Frustrating spins 1/2 on a triangulated polyhedron with 10 vertices

All 10 sites have spin s = 1/2. H = Σ J Sᵢ·Sⱼ over 24 bonds:
J = 1 on 1–3, 1–4, 2–3, 2–4, 3–5, 3–9, 4–5, 4–9, 5–6, 5–8, 6–7, 6–9, 6–10, 7–8, 8–9, 8–10
J = x on 1–2, 2–9, 3–4, 3–6, 4–8, 6–8, 7–10, 9–10
As x rises from 0, bound the first point x* at which the ground state's total spin changes.

Bounds are rounded outwards (lower ones down, upper ones up), and the intercepts and slopes of the states' lines are rounded up. Percentages come from the printed bounds.

Write H = A + xB. For x ≤ 0, Lieb–Mattis applies to the sublattices {1,2,5,7,9,10} and {3,4,6,8}, of spins 6×1/2 = 3 and 4×1/2 = 2, so S = 1. Let E be the lowest energy with S = 1, and F that of the other 5 sectors. Certified diagonalization (<0.1 s) gives, at x = 0:
S | multiplets | energy ≥ | slope ⟨B⟩ ≤
0 | 42 | −5.284 | 1.442
1 | 90 | −5.831 | 1.812
2 | 75 | −4.406 | 1.870
3 | 35 | −2.375 | 1.868
4 | 9 | 0.381 | 1.905
The one sector left out has energy ≥ 3.999.

Split B into solvable pieces, with S(…) summing spins:
  S(3,8)·S(4,6) ≥ −1×(1 + 1) = −2
  S₂·S(1,9) ≥ −(1/2)×(1 + 1) = −1; likewise S₁₀·S(7,9)
So B ≥ −2 − 2×1 = −4. By Weyl, F ≥ −5.284 − 4x while E's state at x = 0 gives E ≤ −5.83 + 1.812x, so x* ≥ 0.546/5.812 ≥ 0.0939.

E and F are concave, so they lie above their chords and below their states' lines ⟨A⟩ + x⟨B⟩. The spin holds while one of E's lines is under F's chords, and has changed once one of F's lines is under E's chords. A coarse scan first finds the spin changed at x = 1, so start there.
x = 1: E ≥ −4.215 with line −2.601 − 1.613x, and F ≥ −4.813 (S = 0) with line −1.944 − 2.868x.
  −5.83 + 1.812x minus F's chord is −0.546 at 0 and 0.795 at 1, so x* ≥ 1×0.546/1.341 ≥ 0.40.
  −1.944 − 2.868x minus E's chord is 3.887 at 0 and −0.597 at 1, so x* ≤ 1×3.887/4.484 ≤ 0.87.
x = 0.5: E ≥ −4.95 with line −5.797 + 1.697x, and F ≥ −4.654 (S = 0) with line −5.14 + 0.975x.
  [0, 0.5] is safe: at worst, at 0.5, −4.948 < −4.654.
  −5.797 + 1.697x minus F's chord is −0.2945 at 0.5 and 0.713 at 1, so x* ≥ 0.5 + 0.5×0.2945/1.0075 ≥ 0.64.
x = 0.8: E ≥ −4.461 with line −5.694 + 1.543x, and F ≥ −4.448 (S = 0) with line −4.732 + 0.357x.
  [0.5, 0.8] is safe: at worst, at 0.8, −4.459 < −4.448.
  −5.694 + 1.543x minus F's chord is −0.0116 at 0.8 and 0.662 at 1, so x* ≥ 0.8 + 0.2×0.0116/0.6736 ≥ 0.803.
  −4.732 + 0.357x minus E's chord is 0.0146 at 0.8 and −0.16 at 1, so x* ≤ 0.8 + 0.2×0.0146/0.1746 ≤ 0.817.
x = 0.82: E ≥ −4.4297 with line −5.6801 + 1.525x, and F ≥ −4.4406 (S = 0) with line −4.6879 + 0.3017x.
  −5.6801 + 1.525x minus F's chord is −0.0121 at 0.8 and 0.011 at 0.82, so x* ≥ 0.8 + 0.02×0.0121/0.0231 ≥ 0.8104.
  −4.6879 + 0.3017x minus E's chord is 0.01446 at 0.8 and −0.010806 at 0.82, so x* ≤ 0.8 + 0.02×0.01446/0.025266 ≤ 0.8115.

So 0.8104 ≤ x* ≤ 0.8115. The width is 0.14% of the lower end, and Weyl's bound reached 12% of that end. To first order in x, S = 0 would cross at (−5.284 + 5.831)/(1.812 − 1.442) ≈ 1.48. Classical spins start to cant near 0.628. Further diagonalization finds a ground state with S = 0 at x = 0.814, 1, 1.5, 2, 3, 5 and 10.